Bose–Hubbard model on the ABB chain at filling 1

Each site of the infinite ABB chain (the pattern A, B, B repeats) holds any number of bosons, n = b†b. An A site (1/3 of all) has 2 AB bonds, and a B site has 1 AB bond and 1 BB bond.
H = −Σ_AB K_ij − 2 Σ_BB K_ij + Σ u_i, with K_ij = b_i†b_j + h.c. and u = 3n(n − 1), to which B sites add 3n.
Bound e, the lowest energy per site at mean density ⟨n⟩ = 1.

Bounds and percentage ranges are rounded outwards (lower ends down, upper ends up). Gaps and other percentages come from the printed numbers.

Anderson's bound writes H as a sum of overlapping cluster Hamiltonians h, each at least its lowest level. A chemical potential handles the density: replacing u by v = u − 2.3n shifts e by −2.3. Each h conserves N = Σ n, so small N can be diagonalized (levels at or near the minimum are rounded down, to certified floors). For the tail of large N, h is bounded by a sum of one-site floors, since ±K_ij ≤ n_i + n_j.
An AB bond, from A to B, has h = −K₁₂ + ½v₁ + (1/3)v₂. On |0, 2⟩, |1, 1⟩, |2, 0⟩ it is [37/15, −√2, 0; −√2, −11/12, −√2; 0, −√2, 0.7]. For N = 0…2 the lowest levels are 0, −1.674, −2.0771. For whole n the floor is 1.5n² − 3.65n ≥ n − 3.3 on A and n² − (53/30)n ≥ n − 53/30 on B, so h ≥ N − 76/15, which is at least −2.0667 from N = 3 on.
A BB bond has h = −2K₁₂ + (2/3)(v₁ + v₂). On |1, 1⟩, |2, 0⟩ (symmetrized) it is [14/15, −4; −4, 74/15]. For N = 0…2 the lowest levels are 0, −1.533, −1.5389. For whole n the floor is 2n² − (53/15)n ≥ 2n − 53/15 on each end, so h ≥ 2N − 106/15, which is at least −1.0667 from N = 3 on.
So e ≥ 2.3 + 2/3 × (−2.0771) + 1/3 × (−1.5389) ≥ 0.402.

For the star of bonds around an A site, let h be 0.93u − 3.13n at the centre, plus the mean of 0.28u − 0.18n − 1.34K over its 2 AB neighbours. For N = 0…5 the lowest levels are 0, −3.372, −3.757, −3.7632, −3.357, −2.55. For whole n the floor is 2.79n² − 7.26n ≥ 0.9n − 5.37 on the centre and 0.42n² − 0.76n ≥ 0.9n − 1.64 on each of 2 tips, so h ≥ 0.9N − 8.65, which is at least −3.25 from N = 6 on.
For the star of bonds around a B site, let h be 0.56u − 1.96n at the centre, plus 0.035u + 0.145n − 0.33K for its AB neighbour, plus 0.3u − 0.79n − K for its BB neighbour. For N = 0…6 the lowest levels are 0, −1.155, −1.4732, −1.47, −1.26, −0.857, −0.269. For whole n the floor is 1.68n² − 3.29n ≥ 0.9n − 2.51 on the centre, 0.105n² − 0.29n ≥ 0.9n − 3.36 on one tip and 0.9n² − 1.79n ≥ 0.9n − 1.79 on one tip, so h ≥ 0.9N − 7.66, which is at least −1.36 from N = 7 on.
The stars add up to H with u replaced by u − 2.84n, so e ≥ 2.84 + 1/3 × (−3.7632) + 2/3 × (−1.4732) ≥ 0.603.

Trial states bound e from above. The best Gutzwiller product of one-site states that was found has probabilities P(0), P(1), … ≈ 0.062, 0.662, 0.262, 0.014, <0.001, … with |⟨b⟩| = 0.90 on A, and 0.260, 0.602, 0.131, 0.007, <0.001, … with |⟨b⟩| = 0.85 on B. From its unrounded amplitudes, on-site energy 2.9928 and hopping −1.9726 give e ≤ 1.021. Products of clusters of 2 and 1 sites, holding all the BB bonds, give 0.931. Matrix-product states of bond dimension 2, 4, 8 and 12 give 0.845, 0.798, 0.792 and 0.792.

In the table, a cluster's bonds first have equal weights within a class, each with its share of its ends. Then each u, n and bond gets its own weight. The chemical potential is optimized for every entry. Sectors up to the listed N are certified one by one, on symmetric states, which hold the lowest level by Perron–Frobenius. An asterisk means that the tail's floor is reached, so a higher N could do better. Gaps from the reweighted bounds to 0.792 are relative to T = 2.01, the size of the hopping energy in the matrix-product state.
clusters | sites | N ≤ | states in the largest sector | e ≥ (equal) | e ≥ (reweighted) | gap | seconds
bonds | 2, 2 | 24 | 25 | 0.402 | 0.433 | 18% | 0.2
stars | 3, 3 | 6 | 28 | 0.584 | 0.605 | 9.3% | 0.2
4 consecutive sites | 4, 4 | 8 | 165 | 0.666 | 0.700 | 4.6% | 0.6
5 consecutive sites | 5, 5 | 14 | 3060 | 0.696 | 0.732 | 3.0% | 6
6 consecutive sites | 6, 6 | 17 | 26334 | 0.709 | 0.746 | 2.3% | 31
7 consecutive sites | 7, 7 | 15 | 54264 | 0.728 | 0.757* | 1.7% | 120

For the 7 consecutive sites, leaving the weights of n, of u or of the bonds unoptimized gives 0.741, 0.738 or 0.738. With all weights free, also making equivalent sites agree on every P(n) up to n = 4 is inconclusive, as that search ended with a weaker bound. Thus 0.757 ≤ e ≤ 0.792, and the Gutzwiller bound is too high by 11% to 14% of T.

With the hopping scaled by s, using reweighted 5 consecutive sites:
s | e ≥ | Gutzwiller e ≤ | its largest |⟨b⟩|
1/4 | 1.907 | 2.000 | 0
1/2 | 1.636 | 1.862 | 0.69
3/4 | 1.225 | 1.486 | 0.83
5/4 | 0.193 (limited by the tail) | 0.507 | 0.94
3/2 | −0.375 (limited by the tail) | −0.038 | 0.96
2 | −1.565 | −1.192 | 0.98
As e is concave in s, the true hopping energy at s = 1 is at least (−0.375 − 0.792)/0.5 = −2.334 and at most (0.792 − 1.225)/0.25 = −1.732.